Ising model on the fcc lattice, with J₁, J₂, J₃, J₄ and h

The infinite fcc lattice consists of the integer points (x, y, z) with x + y + z even, with metric R² = x² + y² + z². Each site has a spin σ = ±1, and H = Σ J σᵢσⱼ − Σ h σᵢ, counting each pair once, with couplings labelled by symmetry class.

class | R² | example | pairs per site
1 | 2 | (0,0,0) to (1,1,0) | 6
2 | 4 | (0,0,0) to (2,0,0) | 3
3 | 6 | (0,0,0) to (2,1,1) | 12
4 | 8 | (0,0,0) to (2,2,0) | 6

Bound the ground-state energy per site, E₀, for (J₁, J₂, J₃, J₄, h) = (6, 1, −1, 1, 55), (12, 8, −7, 1, 87), (6, −1, 1, 1, 32) and (8, 3, −2, 2, 70).

With spatial averages M = ⟨σ⟩ and C = ⟨σᵢσⱼ⟩, the energy per site is E = 6J₁C₁ + 3J₂C₂ + 12J₃C₃ + 6J₄C₄ − hM. An inequality that holds in every state of a small cluster can be averaged over all the cluster's symmetry images. That makes it a linear constraint on these moments in any configuration, periodic or not. Below, a, b, c, … are the values on a cluster's sites, in order, and brackets give the classes of their pairs. Each step adds a constraint that the last optimum violates, and minimizes E again. The steps were picked from a wider search, with the final certificate known.

For (6, 1, −1, 1, 55), E = −55M + 36C₁ + 3C₂ − 12C₃ + 6C₄. Term by term, E ≥ −112 at the moments (M, C₁, C₂, C₃, C₄) = (1, −1, −1, 1, −1).
On the pair a (0,0,0), b (1,1,0) [in class 1], L₁ = ⟨(1−a)(1−b)⟩ = 1 − 2M + C₁ ≥ 0. It was −2 at the last optimum; now linear programming gives E ≥ −57 at (0, −1, −1, 1, −1).
On the tetrahedron a (0,−1,−1), b (2,0,0), c (1,1,0), d (1,0,1) [bc, bd, cd in class 1; ab, ac, ad in 3], ⟨(b+c+d−a−1)²⟩ = 5 − 4M + 6C₁ − 6C₃ ≥ 1, as the sum is odd, so L₂ = 2 − 2M + 3C₁ − 3C₃ ≥ 0. It was −4; now E ≥ −41 at (0, −1, −1, −1/3, −1).
On the regular octahedron a (1,0,−1), b (1,−1,0), c (0,0,0), d (2,0,0), e (1,1,0), f (1,0,1) [ab, ac, ad, ae, bc, bd, bf, ce, cf, de, df, ef in 1; af, be, cd in 2], ⟨(a+b+c+d+e+f−3)²⟩ = 15 − 36M + 24C₁ + 6C₂ ≥ 1, so L₃ = 7 − 18M + 12C₁ + 3C₂ ≥ 0. It was −8; now E ≥ −38 at (1, 1, −1/3, 1, −1).
On (0,0,0), (2,2,0) [in class 4], L₄ = ⟨(1−a)(1−b)⟩ = 1 − 2M + C₄ ≥ 0. It was −2; now E ≥ −31 at (0, −5/6, 1, −1/6, −1).
On the tetrahedron a (0,0,0), b (2,0,0), c (0,2,0), d (0,0,2) [ab, ac, ad in 2; bc, bd, cd in 4], ⟨(b+c+d−a−1)²⟩ = 5 − 4M − 6C₂ + 6C₄ ≥ 1, so L₅ = 2 − 2M − 3C₂ + 3C₄ ≥ 0. It was −4; now E ≥ −144/5 at (3/5, 1/5, 7/15, 7/15, 1/5).
The certificate is E + 144/5 = (18/5)L₁ + 4L₂ + (17/10)L₃ + (39/10)L₄ + (7/10)L₅, in which no term is negative. From above, a search of periodic cells suggests σ = −1 only where 2x + z ≡ 0 mod 5 (5-site cell, D1ₐ order). Per cell 12 of 30, 4 of 15, 16 of 60 and 12 of 30 pairs are antiparallel, which matches the optimum, so E₀ = −144/5.
Relative to the ordering energy (a uniformly random configuration’s energy minus this one’s), 144/5, the gap went 289%, 98%, 42%, 32%, 7.6%, 0, and dropping one constraint reopens it to 4.2% (L₁), 32% (L₂), 42% (L₃), 20% (L₄) or 7.6% (L₅). The simpler choice of σ = −1 only where 2x + z ≡ 0 mod 4 (4-site cell, D0₂₂ order) has moments (1/2, 0, 2/3, 1/3, 1/3), so the certificate's nonzero term is L₄ = 1/3, and it lies (39/10)·(1/3) = 13/10 above the lower bound.

For (12, 8, −7, 1, 87), E = −87M + 72C₁ + 24C₂ − 84C₃ + 6C₄. With L₁ to L₅, E ≥ −558/5 at (4/5, 13/15, −1, 1, 3/5).
On a (0,0,0), b (2,0,0), c (0,2,0), d (2,2,0), e (1,1,2) [ab, ac, bd, cd in 2; ae, be, ce, de in 3; ad, bc in 4], ⟨(a+b+c+d−e−2)²⟩ = 9 − 12M + 8C₂ − 8C₃ + 4C₄ ≥ 1, so L₆ = 2 − 3M + 2C₂ − 2C₃ + C₄ ≥ 0. It was −19/5; now E ≥ −147/2 at (1/14, −19/84, −1, 11/28, 1).
On a (1,0,−1), b (1,−1,0), c (0,0,0), d (2,0,0), e (0,1,1), f (2,1,1) [ab, ac, ad, bc, bd, ce, df in 1; cd, ef in 2; ae, af, be, bf, cf, de in 3], ⟨(a+b+c+d−e−f−1)²⟩ = 7 − 4M + 6C₁ + 4C₂ − 12C₃ ≥ 1, so L₇ = 3 − 2M + 3C₁ + 2C₂ − 6C₃ ≥ 0. It was −61/28; now E ≥ −70 at (2/3, 1/3, 1/3, 5/9, 4/9).
The certificate is E + 70 = (111/8)L₁ + (51/4)L₂ + (1/4)L₃ + 6L₆ + (45/8)L₇. Take σ = −1 only where 3x + 5y − z ≡ 0 mod 12 (6-site cell). Per cell 12 of 36, 6 of 18, 16 of 72 and 10 of 36 pairs are antiparallel, which matches the optimum, so E₀ = −70.
Relative to the ordering energy, 70, the gap went 59%, 5.0%, 0, and dropping one constraint reopens it to 3.3% (L₁), 3.3% (L₂), 2.9% (L₃), 0.95% (L₆) or 5.0% (L₇). As C₁ = 1/3 − (7/4)L₁ + (1/2)L₂ + (1/6)L₃ − (1/4)L₇, any configuration within ε of E₀ has 1/3 − (14/111)ε ≤ C₁ ≤ 1/3 + (2/3)ε.

For (6, −1, 1, 1, 32), E = −32M + 36C₁ − 3C₂ + 12C₃ + 6C₄. With L₁ to L₇, E ≥ −413/9 at (−1/9, −1, 1, −1, 7/27).
On (0,0,0), (2,0,0), (0,2,0) [ab, ac in 2; bc in 4], (b+c−a)² ≥ 1 gives L₈ = 1 − 2C₂ + C₄ ≥ 0. It was −20/27; now E ≥ −89/2 at (−1/4, −1, 1/6, −1, −2/3).
On the regular tetrahedron a (0,0,0), b (1,1,0), c (1,0,1), d (0,1,1) [all pairs in class 1], ⟨(a+b+c+d−1)²⟩ = 5 − 8M + 12C₁ ≥ 1, so L₉ = 1 − 2M + 3C₁ ≥ 0. It was −3/2; now E ≥ −29 at (1/3, −1/9, 1/9, −1, −1/3).
On (0,0,0), (2,1,1) [in class 3], L₁₀ = ⟨(1−a)(1−b)⟩ = 1 − 2M + C₃ ≥ 0. It was −2/3, but (0, −1/3, −1/3, −1, −1) still reaches −29.
On the sites of L₂, ⟨(a+b+c+d−1)²⟩ = 5 − 8M + 6C₁ + 6C₃ ≥ 1, so L₁₁ = 2 − 4M + 3C₁ + 3C₃ ≥ 0. It was −2; now E ≥ −22 at (−1/2, −2/3, 0, −2/3, −1).
On the centred hexagon a (0,1,−1), b (1,2,−1), c (0,0,0), d (1,1,0), e (2,2,0), f (1,0,1), g (2,1,1) [ab, ac, ad, bd, be, cd, cf, de, df, dg, eg, fg in 1; ae, af, bc, bg, cg, ef in 3; ag, bf, ce in 4], ⟨(a+b+c+d+e+f+g−2)²⟩ = 11 − 28M + 24C₁ + 12C₃ + 6C₄ ≥ 1, so L₁₂ = 5 − 14M + 12C₁ + 6C₃ + 3C₄ ≥ 0. It was −3; now E ≥ −19 at (−1, −1, 1/3, −1, −1/3).
On the sites of L₁₂, ⟨(a+b+c+2d+e+f+g−1)²⟩ = 11 − 16M + 36C₁ + 12C₃ + 6C₄ ≥ 1, so L₁₃ = 5 − 8M + 18C₁ + 6C₃ + 3C₄ ≥ 0. It was −12; now E ≥ −77/5 at (1/5, −1/5, 11/15, −1/5, 7/15).
The certificate is E + 77/5 = (3/2)L₈ + (22/5)L₉ + L₁₁ + (6/5)L₁₂ + (3/10)L₁₃. Take σ = −1 only where 5x + z ≡ 0, 2, 4, 7 mod 10 (10-site cell). Per cell 36 of 60, 4 of 30, 72 of 120 and 16 of 60 pairs are antiparallel, which matches the optimum, so E₀ = −77/5.
Relative to the ordering energy, 77/5, the gap went 198%, 189%, 88%, 88%, 43%, 23%, 0, and dropping one constraint reopens it to 5.2% (L₈), 19% (L₉), 5.2% (L₁₁), 13% (L₁₂) or 23% (L₁₃). For general couplings the multipliers are −3J₂/2 on L₈, (6J₁ − 6J₂ − 28J₃ − 24J₄ + h)/5 on L₉, 4J₃ − J₂ − 4J₄ on L₁₁, (4J₂ + 16J₄ + h − 4J₁ − 8J₃)/10 on L₁₂ and (4J₁ + J₂ + 8J₃ + 4J₄ − h)/10 on L₁₃. Varying h alone, the proof holds for 20 ≤ h ≤ 35. Below 20 the structure is beaten by σ = −1 only where y ≡ 0 mod 2 (2-site cell, L1₀ order), with moments (0, −1/3, 1, −1/3, 1). Above 35 it is beaten by σ = −1 only where 3x + z ≡ 0, 2 mod 6 (6-site cell), with moments (1/3, −1/9, 7/9, −1/9, 5/9).

For (8, 3, −2, 2, 70), E = −70M + 48C₁ + 9C₂ − 24C₃ + 12C₄. With L₁ to L₁₃, E ≥ −201/5 at (3/10, −2/15, 0, 1/3, −2/5).
On the regular tetrahedron a (0,0,0), b (2,2,0), c (2,0,2), d (0,2,2) [all pairs in class 4], ⟨(a+b+c+d−1)²⟩ = 5 − 8M + 12C₄ ≥ 1, so L₁₄ = 1 − 2M + 3C₄ ≥ 0. It was −4/5; now E ≥ −192/5 at (1/2, 7/60, 1/5, 9/20, 0).
On a (2,0,0), b (1,1,0), c (0,2,0), d (1,0,1), e (0,1,1), f (0,0,2), g (2,2,2) [ab, ad, bc, bd, be, ce, de, df, ef in 1; ae, bf, bg, cd, dg, eg in 3; ac, af, ag, cf, cg, fg in 4], ⟨(a−b+c−d−e+f+2g−1)²⟩ = 11 − 4M − 6C₁ − 18C₃ + 18C₄ ≥ 1, so L₁₅ = 5 − 2M − 3C₁ − 9C₃ + 9C₄ ≥ 0. It was −2/5; now E ≥ −38 at (1/2, 1/12, 1/3, 5/12, 0).
The certificate is E + 38 = 5L₂ + 3L₃ + (3/2)L₄ + (1/2)L₁₄ + L₁₅. Take σ = −1 only where 2y − z ≡ 0, 3 mod 8 (8-site cell). Per cell 22 of 48, 8 of 24, 28 of 96 and 24 of 48 pairs are antiparallel, which matches the optimum, so E₀ = −38.
Relative to the ordering energy, 38, the gap went 5.8%, 1.1%, 0, and dropping one constraint reopens it to 4.1% (L₂), 11% (L₃) or 1.1% (L₁₅). Dropping just L₄ or L₁₄ costs nothing. For general couplings the multipliers are (3J₁ − 6J₂ − 2J₃)/2 on L₂, J₂ on L₃, (3h − 15J₁ − 24J₂ − 6J₃ − 12J₄)/4 on L₄, (11J₁ − 4J₂ + 14J₃ + 12J₄ − h)/4 on L₁₄ and (2J₂ − J₁ − 2J₃)/2 on L₁₅. Varying h alone, the proof holds for 68 ≤ h ≤ 72.

The searches whose results were kept took 2 s.